The ground-state spin of Fe₈Mn₄ as a strip of 10 edge-sharing triangles

Sites 1, 2, 3, 4, 9, 10, 11, 12 are Fe³⁺ (s = 5/2); sites 5, 6, 7, 8 are Mn³⁺ (s = 2). H = Σ J Sᵢ·Sⱼ over 21 bonds (model values, cm⁻¹):
J = 50 on 3–4, 9–10
J = 20 on 1–3, 2–3, 2–4, 3–5, 4–6, 5–6, 6–7, 7–8, 7–9, 8–10, 9–11, 10–11, 10–12
J = 10 on 1–2, 4–5, 8–9, 11–12
J = 6 on 5–7, 6–8
Without diagonalizing, which total spin from 0 to 28 has the least energy E(S)? M is the total Sᶻ.

Bounds are rounded outwards (lower ones down, upper ones up). Differences and the percentage come from the printed bounds.

Lieb–Mattis fails on the loop 1–2–3–1, with its 3 antiferromagnetic bonds. A best collinear state turns 2, 3, 6, 8, 9, 12 down and frustrates 2–3, 4–5, 5–7, 6–8, 8–9, 10–11, for an energy −2288 + 2×398 = −1492 and |M| = 0.

S(A) sums the spins on the sites A, and a ⊗ b → c gives the sizes of two spins and of their sum. In a coupled state Sᵢ acts as gᵢS(A) (projection theorem), with g = 1 at first. Joining A to B adds the energy K times the product S(A)·S(B), where K = Σ J gᵢgⱼ over the bonds between them:
  Align S(1,4,5) to 7: g = 2/7 for s = 2 and 5/14 for s = 5/2, inner bonds 10×5 = 50.
  Align S(2,3,6) to 7: g = 2/7 for s = 2 and 5/14 for s = 5/2, inner bonds 20×6.25 = 125.
  Align S(7,10,11) to 7: g = 2/7 for s = 2 and 5/14 for s = 5/2, inner bonds 20×6.25 = 125.
  Align S(8,9,12) to 7: g = 2/7 for s = 2 and 5/14 for s = 5/2, inner bonds 10×5 = 50.
  S(1,4,5) with S(2,3,6), 7 ⊗ 7 → 0: product (0 − 56 − 56)/2 = −56, K = 10×(5/14)×(5/14) + 2×20×(5/14)×(5/14) + 50×(5/14)×(5/14) + 2×20×(2/7)×(5/14) + 20×(2/7)×(2/7) = 905/49, energy −7240/7.
  S(7,10,11) with S(8,9,12), 7 ⊗ 7 → 0: product (0 − 56 − 56)/2 = −56, K = 20×(2/7)×(2/7) + 2×20×(2/7)×(5/14) + 50×(5/14)×(5/14) + 2×20×(5/14)×(5/14) + 10×(5/14)×(5/14) = 905/49, energy −7240/7.
So min E ≤ 2×50 + 2×125 − 2×7240/7 = −12030/7, with S = 0. A matrix-product state certifies E(0) ≤ −1769.8. Any sector with a lower bound above that is out.

Split H − 90M into solvable pieces, whose minima add up to a lower bound. M′ is a piece's own M:
  10 S₁·S₂ − 50M′ is least at 5/2 ⊗ 5/2 → 4: 10×1.25 − 50×4 = −187.5; likewise S₁₁·S₁₂
  3 S₅·S₆ − 6M′ is least at 2 ⊗ 2 → 1: 3×(−5) − 6×1 = −21; likewise S₇·S₈
  8 S₆·S₇ − 14M′ is least at 2 ⊗ 2 → 1: 8×(−5) − 14×1 = −54
  10 S₃·S(1,4) − 12M′ is least at 5/2 ⊗ 5 → 5/2: 10×(−15) − 12×(5/2) = −180; likewise S₁₀·S(9,12)
  9 S₃·S(1,5) − 28M′ is least at 5/2 ⊗ 9/2 → 3: 9×(−10.75) − 28×3 = −180.75; likewise S₁₀·S(8,12)
  5 S₃·S(4,5) is least at 5/2 ⊗ 9/2 → 2: 5×(−13.75) = −68.75; likewise S₁₀·S(8,9)
  S₃·S(1,4,5) is least at 5/2 ⊗ 7 → 9/2: −20; likewise S₁₀·S(8,9,12)
  9 S₄·S(3,6) is least at 5/2 ⊗ 9/2 → 2: 9×(−13.75) = −123.75; likewise S₉·S(7,10)
  10 S(2,3,4)² − 40M′ is least at spin 3/2: 10×3.75 − 40×(3/2) = −22.5; likewise S(9,10,11)²
  S(3,4,5)² − 4M′ is least at spin 1: 2 − 4×1 = −2; likewise S(8,9,10)²
  4 S(4,5,6)² − 28M′ is least at spin 5/2: 4×8.75 − 28×(5/2) = −35; likewise S(7,8,9)²
  3 S(5,6,7)² − 18M′ is least at spin 2: 3×6 − 18×2 = −18; likewise S(6,7,8)²
  3 S(3,6)·S(4,5) − 6M′ is least at 9/2 ⊗ 9/2 → 1: 3×(−23.75) − 6×1 = −77.25; likewise S(7,10)·S(8,9)
Bonds in several pieces get their full J: 10 + 9 + 1 = 20 on 1–3; 20 + 10 + 9 + 5 + 3 + 2 + 1 = 50 on 3–4; 9 + 5 + 3 + 2 + 1 = 20 on 3–5; 8 + 2 = 10 on 4–5; 9 + 8 + 3 = 20 on 4–6; 8 + 6 + 2×3 = 20 on 5–6; 8 + 2×6 = 20 on 6–7 (and bonds equivalent by symmetry). The pieces' fields total 50 + 28 + 12 = 90 on 1, 12; 50 + 40 = 90 on 2, 11; 40 + 28 + 12 + 6 + 4 = 90 on 3, 4, 9, 10; 2×28 + 18 + 2×6 + 4 = 90 on 5, 8; 28 + 2×18 + 14 + 2×6 = 90 on 6, 7. Subtract the squares' s(s+1) terms, 846. The sum is −2×187.5 − 2×21 − 54 − 2×180 − 2×180.75 − 2×68.75 − 2×20 − 2×123.75 − 2×22.5 − 2×2 − 2×35 − 2×18 − 2×77.25 − 846 = −2773, so at M = S, E(S) ≥ −2773 + 90S. That reaches −1769.8 at S ≈ 11.15, and excludes S ≥ 12.

A moment bound minimizes ⟨H⟩ requiring only ⟨O†O⟩ ≥ 0 for spin polynomials O of a given degree, and that S² acts as S(S+1) in the moments used. Optimality adds two facts about a sector's lowest state: ⟨[H, Sᵢ·Sⱼ×Sₖ]⟩ = 0, and ⟨[O, [H, O]]⟩ ≥ 0 for O = Σ c Sᵢ·Sⱼ. Certified bounds on E(S) (costs are for S = 0), with a dash where one wasn't run:
S | multiplets | degree 1 (36 moments, <0.1 s) ≥ | degree 2 (1167, 2 s) ≥ | + optimality (1167, 4 s) ≥ | trial ≤
0 | 1,106,320 | −2122.8 | −1774.1 | −1773.0 | −1769.8
1 | 3,223,826 | −2122.4 | −1773.2 | −1772.1 | −1767.2
2 | 5,068,986 | −2120.9 | −1769.8 | −1768.7 | –
3 | 6,501,341 | −2117.2 | −1763.1 | – | –
4 | 7,434,211 | −2110.2 | −1752.5 | – | –
5 | 7,842,306 | −2099.2 | −1737.2 | – | –
6 | 7,759,194 | −2083.4 | −1716.8 | – | –
7 | 7,265,956 | −2062.3 | −1690.8 | – | –
8 | 6,473,996 | −2035.2 | −1658.6 | – | –
9 | 5,505,786 | −2001.7 | −1619.8 | – | –
10 | 4,477,186 | −1961.1 | −1573.3 | – | –
11 | 3,484,097 | −1912.7 | −1517.8 | – | –
The spins not listed are already excluded.

Degree 1 removes none; degree 2 removes S = 3 to 11; optimality removes S = 2. E(0) is enclosed to 3.2 cm⁻¹ (0.18% of 1769.8). The bounds don't decide between S = 0 and 1. The trial energy for S = 1 is 2.6 cm⁻¹ above that for 0, and E(1) is enclosed to 4.9.

Uncertified, symmetrized ⟨Sᵢ·Sⱼ⟩ at S = 0 in the last relaxation (trial state in brackets), for one bond of each symmetry class: −7.76 (−7.74) on 1–2, −6.52 (−6.55) on 1–3, 5.89 (5.94) on 2–3, −6.73 (−6.77) on 2–4, −7.55 (−7.53) on 3–4, −5.50 (−5.52) on 3–5, 4.78 (4.80) on 4–5, −5.15 (−5.16) on 4–6, −5.06 (−5.02) on 5–6, 2.91 (2.94) on 5–7, −3.49 (−3.49) on 6–7.